Ground-state bootstrap of a soft mode with three components

On the whole of ℝ³, with ħ = 1, H = ½(p_x² + p_y² + p_z²) + V and
  V = −0.5(x² + y² + z²) + 0.25(x² + y² + z²)² + 0.5(x²y² + x²z² + y²z²) + 0.5(x² + y² + z²)³ + 0.25xy − xyz.
Bound the ground energy E₀ on both sides.

Bounds, including derived ones, are rounded outwards (lower ones down, upper ones up). Widths and growth factors come from the printed numbers, and keep two significant digits.

Expanded, V = 0.5x⁶ + 1.5x⁴y² + 1.5x⁴z² + 1.5x²y⁴ + 3x²y²z² + 1.5x²z⁴ + 0.5y⁶ + 1.5y⁴z² + 1.5y²z⁴ + 0.5z⁶ + 0.25x⁴ + x²y² + x²z² + 0.25y⁴ + y²z² + 0.25z⁴ − xyz − 0.5x² + 0.25xy − 0.5y² − 0.5z². The ground state is invariant under (x, y) → (−x, −y) and (x, y) → (y, x). The partial derivatives of V are
  V_x = 3x⁵ + 6x³y² + 6x³z² + 3xy⁴ + 6xy²z² + 3xz⁴ + x³ + 2xy² + 2xz² − yz − x + 0.25y
  V_y = 3x⁴y + 6x²y³ + 6x²yz² + 3y⁵ + 6y³z² + 3yz⁴ + 2x²y + y³ + 2yz² − xz + 0.25x − y
  V_z = 3x⁴z + 6x²y²z + 6x²z³ + 3y⁴z + 6y²z³ + 3z⁵ + 2x²z + 2y²z + z³ − xy − z
Stationarity, ⟨[H, O]⟩ = 0, gives
  O = xp_x: ⟨p_x²⟩ = 3⟨x⁶⟩ + 6⟨x⁴y²⟩ + 6⟨x⁴z²⟩ + 3⟨x²y⁴⟩ + 6⟨x²y²z²⟩ + 3⟨x²z⁴⟩ + ⟨x⁴⟩ + 2⟨x²y²⟩ + 2⟨x²z²⟩ − ⟨xyz⟩ − ⟨x²⟩ + 0.25⟨xy⟩
  O = zp_z: ⟨p_z²⟩ = 3⟨x⁴z²⟩ + 6⟨x²y²z²⟩ + 6⟨x²z⁴⟩ + 3⟨y⁴z²⟩ + 6⟨y²z⁴⟩ + 3⟨z⁶⟩ + 2⟨x²z²⟩ + 2⟨y²z²⟩ + ⟨z⁴⟩ − ⟨xyz⟩ − ⟨z²⟩
  O = p_z: 3⟨x⁴z⟩ + 6⟨x²y²z⟩ + 6⟨x²z³⟩ + 3⟨y⁴z⟩ + 6⟨y²z³⟩ + 3⟨z⁵⟩ + 2⟨x²z⟩ + 2⟨y²z⟩ + ⟨z³⟩ − ⟨xy⟩ − ⟨z⟩ = 0
So E₀ = ⟨ε⟩, with ε = 2x⁶ + 6x⁴y² + 6x⁴z² + 6x²y⁴ + 12x²y²z² + 6x²z⁴ + 2y⁶ + 6y⁴z² + 6y²z⁴ + 2z⁶ + 0.75x⁴ + 3x²y² + 3x²z² + 0.75y⁴ + 3y²z² + 0.75z⁴ − 2.5xyz − x² + 0.5xy − y² − z².

Every state has ⟨O†O⟩ ≥ 0, and the ground state also has ⟨O†[H, O]⟩ ≥ 0, as O cannot lower its energy.

Give weight 1 to x, y and z and weight 3 to each momentum. Both conditions, for all O up to a total weight, and stationarity, for products of two such O, form a semidefinite program in the moments. Its least and greatest ⟨H⟩ bound E₀, and its duals are checked exactly. The width between the bounds is relative to the zero-point energy, E₀ − min V ≈ 2.28.

constraints | free moments | lower | upper | width | seconds
⟨V⟩ with position moments only | 29 | −0.1984 | none | — | 0.04
weight 3, without ⟨O†[H, O]⟩ ≥ 0 | 28 | 2.013 | none | — | 0.07
weight 3 (23 operators) | 37 | 2.013 | 2.71 | 0.31 | 0.1
weight 4 (47 operators) | 85 | 2.047 | 2.0868 | 0.017 | 0.8
weight 5 (86 operators) | 159 | 2.0760 | 2.07837 | 0.0010 | 4
weight 6 (150 operators) | 259 | 2.077575 | 2.077632 | 2.5×10⁻⁵ | 28

Trial states give E₀ ≤ 2.124 (Hartree product) and E₀ ≤ 2.077613 (24 oscillator states a variable). The bootstrap's upper bound passes the first at weight 4.

With constraints left out at weight 4, each bound's distance from the opposite end of the best interval, [2.077575, 2.077613], grows by the factor in brackets:

restriction | lower | upper
no O above weight 3 mixes variables | 2.013 (×2.1) | 2.70 (×67)
no O above weight 3 mixes three variables | 2.046 (×1.0) | 2.097 (×2.1)
⟨O†O⟩ only without momenta | 0.16 (×63) | 3.06 (×110)
⟨O†O⟩ only to weight 3 | 2.013 (×2.1) | 2.71 (×69)
no O of weight 4 acts on z | 2.015 (×2.0) | 2.68 (×65)

The same constraints bound other means. The further columns are uncertified.

mean of | certified at weight 4 | a loose optimum at weight 3, without ⟨O†[H, O]⟩ ≥ 0 | Hartree product state
z | [−0.010, 0.008] | −0.00047 | 0 within 10⁻⁴
x² | [0.2263, 0.2362] | 0.23 | 0.23
z² | [0.225, 0.238] | 0.23 | 0.23
xy | [−0.0096, −0.0002] | −0.0045 | 0 within 10⁻⁴
y²z² | [0.0463, 0.0533] | 0.052 | 0.051
x⁴ | [0.144, 0.161] | 0.17 | 0.14
p_x² | [1.092, 1.121] | 1.08 | 1.13

O = x − y − 0.06xz + 0.06yz − 0.02x³ + 0.06x²y − 0.06xy² − 0.07xz² + 0.02y³ + 0.07yz² has zero mean, ⟨O[H, O]⟩ ≤ 0.9197 and ⟨O²⟩ ≥ 0.4214, so E₁ − E₀ ≤ 2.183 (diagonalization gives 2.055). The variance of x is at least 0.226, so the dipole sum rule makes its polarizability at least 4 × 0.226² ≥ 0.204. The harmonic approximation min V + ½Σω, with min V ≈ −0.198 and ω ≈ 0.84, 0.90, 2.07, gives 1.707, which is provably too low.